Four pairs in 8 evenly spaced levels, with a coupling of finite range in energy

A grain has 8 twofold levels at ε₁, …, ε₈ = 0, 1, …, 7. With b_i† creating a pair in level i and n_i = b_i†b_i = 0 or 1, H = Σ 2ε_i n_i − Σ G_ij b_i†b_j, where G_ij = 1.6 for |i − j| ≤ 2 and 0 beyond. Bound the lowest energy E of 8 electrons that are all paired (70 states).

After allowing for any numerical error, bounds are rounded outwards (lower ones down, upper ones up). Gaps come from the printed numbers.

The best single filling of four levels gives E ≤ 12 − 6.4 = 5.6. Second-order perturbation theory lowers that by 1.6²/2 + 1.6²/4 + 1.6²/4 ≈ 2.560, to 3.040, which the bounds below show to be over E. ⟨H⟩ is linear in the positive matrix P_ij = ⟨b_i†b_j⟩ of trace 4, and a single pair's energies are ≥ −3.70, 0.16, 2.21, 4.41, …, so E ≥ 4·(−3.70) = −14.80. Yang's cap of 4·5/8 = 5/2 on P's eigenvalues gives E ≥ (5/2)·(−3.70) + (3/2)·0.16 ≥ −9.01.

Projected BCS gives E ≤ 1.891 and diagonalization gives E ≤ 1.738, a gain of 3.862 on the single filling, and gaps are shares of that. Minimizing ⟨H⟩ under more and more conditions that every state obeys (⪰ 0 marks a Gram matrix) gives lower bounds:
(1) P ⪰ 0, ⟨n_i⟩ ≤ 1 and Σ⟨n_i⟩ = 4 (36 moments, 10 ms): E ≥ −12.702, gap 374%. This optimum has |P(1,2)| = 1.00, above √((1 − ⟨n₁⟩)(1 − ⟨n₂⟩)) = √((1 − 1.00)(1 − 1.00)), which (2) forbids.
(2) Holes, ⟨b_i b_j†⟩ ⪰ 0 (36 moments, 20 ms): E ≥ −1.510, gap 84%.
(3) Positive density matrices for all 28 sets of two levels (64 moments, 60 ms): E ≥ −1.510, no gain to these digits.
(4) ⟨n_i n_j⟩ ⪰ 0 and Σ_j ⟨n_i n_j⟩ = 4⟨n_i⟩ (64 moments, 0.1 s): E ≥ 1.171, gap 15%. This optimum violates (5), with the eigenvalue −0.081 at k = 3.
(5) The 16 matrices ⟨m b_i†b_j + (1 − m) b_j b_i†⟩ ⪰ 0, with m = n_k or 1 − n_k and i, j ≠ k (64 moments, 0.1 s): E ≥ 1.248, gap 13%.
(6) Both halves of (5) separately, with Σ_(k≠i,j) ⟨n_k b_i†b_j⟩ = 3 P_ij for i ≠ j (232 moments, 0.2 s): E ≥ 1.338, gap 10%.
At (5), dropping (2) gives 1.155, (3) gives −0.498 and (4) gives 1.003.

Some of the moments at some of these optima (uncertified), beside the trial states':
optimum | (1) | (2) | (4) | (6) | projected BCS | diagonalization
⟨n₁⟩ | 1.00 | 0.92 | 0.96 | 0.96 | 0.98 | 0.98
⟨n₂⟩ | 1.00 | 0.70 | 0.83 | 0.85 | 0.92 | 0.90
⟨n₃⟩ | 1.00 | 0.50 | 0.65 | 0.68 | 0.75 | 0.74
⟨n₄⟩ | 0.69 | 0.50 | 0.51 | 0.53 | 0.57 | 0.56
⟨n₅⟩ | 0.23 | 0.50 | 0.49 | 0.47 | 0.43 | 0.44
⟨n₆⟩ | 0.06 | 0.50 | 0.35 | 0.32 | 0.25 | 0.26
⟨n₇⟩ | 0.01 | 0.30 | 0.17 | 0.15 | 0.08 | 0.10
⟨n₈⟩ | 0.002 | 0.08 | 0.04 | 0.04 | 0.02 | 0.02
P(4,1) | 0.83 | 0.20 | 0.14 | 0.13 | 0.08 | 0.09
P(4,3) | 0.83 | 0.50 | 0.41 | 0.37 | 0.27 | 0.29
P(4,5) | 0.40 | 0.50 | 0.26 | 0.27 | 0.34 | 0.30
P(4,6) | 0.21 | 0.50 | 0.28 | 0.27 | 0.28 | 0.28
P(4,8) | 0.04 | 0.20 | 0.06 | 0.09 | 0.09 | 0.09
P's top eigenvalue | 4.00 | 2.84 | 1.78 | 1.79 | 1.67 | 1.67

So E is 1.338 to 1.738, with the lower bound from step (6), whose own certificate isn't printed. Other sectors are bounded by separate runs of step (6) and of the trial states. With levels 4 and 5 blocked by single electrons (energy 3 + 4) and three pairs in the rest, the total is 8.199 to 8.201. Breaking that pair changes the energy by 6.461 to 6.863, against 1 without interaction. With levels 3 and 5 blocked by single electrons (energy 2 + 4) and three pairs in the rest, the total is 8.459 to 8.461. Breaking that pair changes the energy by 6.721 to 7.123, against 2 without interaction.